Effective mass along ∇z from the ground state's density, in a base-centred orthorhombic lattice with space group Cmmm

In the infinite continuum, H = −∇² + (∇²√ρ)/√ρ has ground state √ρ, where

ρ = 1 − 0.2 C₁ − 0.6 C₂
C₁ = cos z
C₂ = cos x cos y cos z

The coordinates are the phases of the reciprocal basis vectors, in which ∇² = ∂x² + 1.5∂y² + 0.5∂z². For small k along ∇z the lowest band is φ|k|². Bound φ = m/m*, which is also a mean-field condensate's superfluid fraction at this density.

Bounds are rounded outwards (lower ones down, upper ones up). Percentages come from the printed numbers.

For periodic u, the state √ρ exp(iκ(z + u)) has energy κ²J, where J = ⟨ρ|∇(z + u)|²⟩ is a mean over the cell. The best u is exact to order κ², so φ = min J/0.5. Term by term, 0.2 ≤ ρ ≤ 1.8, so φ ≥ 0.2. By Cauchy–Schwarz, any conserved current also gives a lower bound. A uniform one gives φ ≥ 1/⟨1/ρ⟩ ≥ 0.91, and straight streamlines (Leggett) the mean of each line's harmonic mean, φ ≥ 0.92. At fixed z, ρ averages to 1 − 0.2 cos z, so the best u(z) gives the harmonic mean of that, φ ≤ 0.980.

Any u has a residual r = ∇·ρ∇(z + u), and correcting it would lower J by exactly ⟨r (−∇·ρ∇)⁻¹ r⟩. Replacing ρ there by its extremes puts the minimum between J − R/0.2 and J − R/1.8, where R = ⟨r (−∇²)⁻¹ r⟩. These seven waves are needed, with −∇²f = tf:

wave | t | mean square
f₁ = sin z | 0.5 | 1/2
f₂ = cos x cos y sin z | 3 | 1/8
f₃ = sin 2z | 2 | 1/2
f₄ = cos x cos y sin 2z | 4.5 | 1/8
f₅ = cos 2x sin 2z | 6 | 1/4
f₆ = cos 2y sin 2z | 8 | 1/4
f₇ = cos 2x cos 2y sin 2z | 12 | 1/8

∇z·∇C₁ = −0.5 f₁ and ∇z·∇C₂ = −0.5 f₂. So u = 0 has r = 0.1 f₁ + 0.3 f₂ and R = 0.1²×(1/2)/0.5 + 0.3²×(1/8)/3 ≈ 0.01375, giving 0.862 ≤ φ ≤ 0.985, which gains nothing from below. Next vary u in f₁ and f₂.

−∇·(C₁∇f₁) = (1/2) f₃
−∇·(C₂∇f₁) = (1/2) f₄
−∇·(C₁∇f₂) = (7/4) f₄
−∇·(C₂∇f₂) = (1/8) f₃ + (3/8) f₅ + (1/2) f₆ + (3/4) f₇

With coefficients c₁ and c₂, J = 0.5 − 0.1 c₁ − 0.075 c₂ + 0.25 c₁² + 0.375 c₂². Near its minimum, u = 0.2 f₁ + 0.1 f₂ has J ≈ 0.48625 and
r = 0.0275 f₃ + 0.095 f₄ + 0.0225 f₅ + 0.03 f₆ + 0.045 f₇.
Then R ≈ 0.0005101 (its largest parts being 49% from f₄, 37% from f₃ and 5.5% from f₆), so 0.9673 ≤ φ ≤ 0.9720. The best u has the symmetry of ∇z·∇ρ, and all such waves up to a cutoff give:

symmetrized waves in u | J/0.5 ≤ | φ ≥ | φ ≤ | width/(1 − φ) | time
3 with t ≤ 3 | 0.9722 | 0.9687 | 0.9718 | 11% | 0.8 ms
7 with t ≤ 6 | 0.97153 | 0.97072 | 0.97144 | 2.5% | 0.8 ms
16 with t ≤ 11 | 0.97139 | 0.97104 | 0.97135 | 1.1% | 0.8 ms
36 with t ≤ 20.5 | 0.971302 | 0.971287 | 0.971301 | 0.049% | 1 ms
81 with t ≤ 36.5 | 0.97129751 | 0.97129661 | 0.97129741 | 0.0028% | 2 ms

So 1.02955077 ≤ m*/m ≤ 1.02955163. Second order in ρ − 1 gives 1 − 0.01375/0.5, which is provably too high, by about 4.2% of 1 − φ. Along ∇x, φ lies in [0.9840, 0.9841], so that direction is lighter. Along ∇y, φ lies in [0.9758, 0.9759], so that direction is lighter.

Changing the modulation gives:

ρ | second order | certified φ
1 − 0.1 C₁ − 0.3 C₂ | 0.9931 | [0.9930, 0.9931]
1 − 0.6 C₂ | 0.9925 | [0.9923, 0.9924]
1 − 0.2 C₁ | 0.9800 | [0.9797, 0.9798]